Temple and Schur bounds for Ni₂Cu₂ as a butterfly

Sites 1, 2 are Ni²⁺ (s = 1); sites 3, 4 are Cu²⁺ (s = 1/2). H = Σ J Sᵢ·Sⱼ over 5 bonds (model values, cm⁻¹):
J = 60 on 2–3
J = 40 on 1–3
J = 30 on 1–4, 2–4
J = 20 on 1–2
Bound E(S), the lowest energy of total spin S, and find the ground state's spin.

Bounds are rounded outwards (lower ones down, upper ones up), and the terms of Schur's sum are rounded up. Errors and differences come from the printed numbers.

With S(…) summing spins, H is H₀ = 20 S₁·S₂ + 40 S(1,2)·S₃ + 30 S(1,2,3)·S₄ plus V = 20 S₂·S₃ − 30 S₃·S₄. If S(1,2) and S(1,2,3) have spins a and b, H₀ has Kambe's levels ε = −10 a(a+1) + 5 b(b+1) + 15 S(S+1) − 66.25. Piece by piece,
  20 S₂·S₃ ≥ −20×(1/2)×(1 + 1) = −20
  −30 S₃·S₄ ≥ −30×(1/2)×(1/2) = −7.5
So V ≥ −20 − 7.5 = −27.5.

By Weyl, a sector's nth level is at least its nth ε − 27.5; ρ is this bound for n = 2. Its first Kambe state has ⟨H⟩ = η ≥ E, where each bond of V adds J × projection factors × the dot product of the groups it joins. V's squared elements w to other states follow from 6j symbols, and only nonzero ones are listed. Temple gives E ≥ η − Σw/(ρ − η) if η < ρ. The Schur complement gives E ≥ L if L < ρ and Σ w/(ε − 27.5 − L) ≤ η − L.

S = 1, 4 multiplets: (a, b) = (2, 3/2) at ε = −77.5, (1, 1/2) at −52.5, (1, 3/2) at −37.5, (0, 1/2) at −32.5.
  η = −77.5 + 20×(1/2)×(−3/2) − 30×(−1/5)×(−5/4) = −100, and ρ = −80.
  To (1, 3/2) at −37.5: w = 20²×5/16 = 125
  Temple: E ≥ −100 − 125/20 ≥ −106.25, worse than Weyl's −105.
  Schur: L = −103.27 works, as 125/38.27 ≤ 3.267 ≤ 3.27.

S = 0, 2 multiplets: (a, b) = (1, 1/2) at ε = −82.5, (0, 1/2) at −62.5.
  η = −82.5 + 20×(1/2)×(−1) − 30×(−1/3)×(−3/4) = −100, and ρ = −90.
  To (0, 1/2) at −62.5: w = 20²×1/2 = 200
  Temple: E ≥ −100 − 200/10 ≥ −120.00, worse than Weyl's −110.
  Schur: L = −110.01 works, as 200/20.01 ≤ 9.996 ≤ 10.01.

Diagonalization certifies −101.6356 ≤ E(1) ≤ −101.6355. Errors from that upper end, relative to η − E ≈ −100 + 101.6355 = 1.6355, with Schur and Ritz keeping the lowest Kambe states exactly:
  Weyl: ≥ −105 (206%)
  Temple: ≥ −106.25 (282%)
  1 state: ≥ −103.27 (99.9%), ≤ −100 (100%)
  2 states: ≥ −103.72 (127%), ≤ −100.00 (100%)
  3 states: ≥ −101.6402 (0.29%), ≤ −101.6271 (0.51%)
Schur's bound holds at every size, but need not rise with it.
Second-order perturbation theory, −100 − 125/40 ≈ −103.13, is too low by 91% of η − E.

For other spins Weyl gives E(2) ≥ −45 from (2, 3/2), E(3) ≥ 70 from (2, 5/2). That leaves S = 0 and 1 open. With every sector diagonalized, E(0) ≤ −103.166 and any other spin has E ≥ −101.6356, so 0 is lowest, by at least 1.5304 cm⁻¹.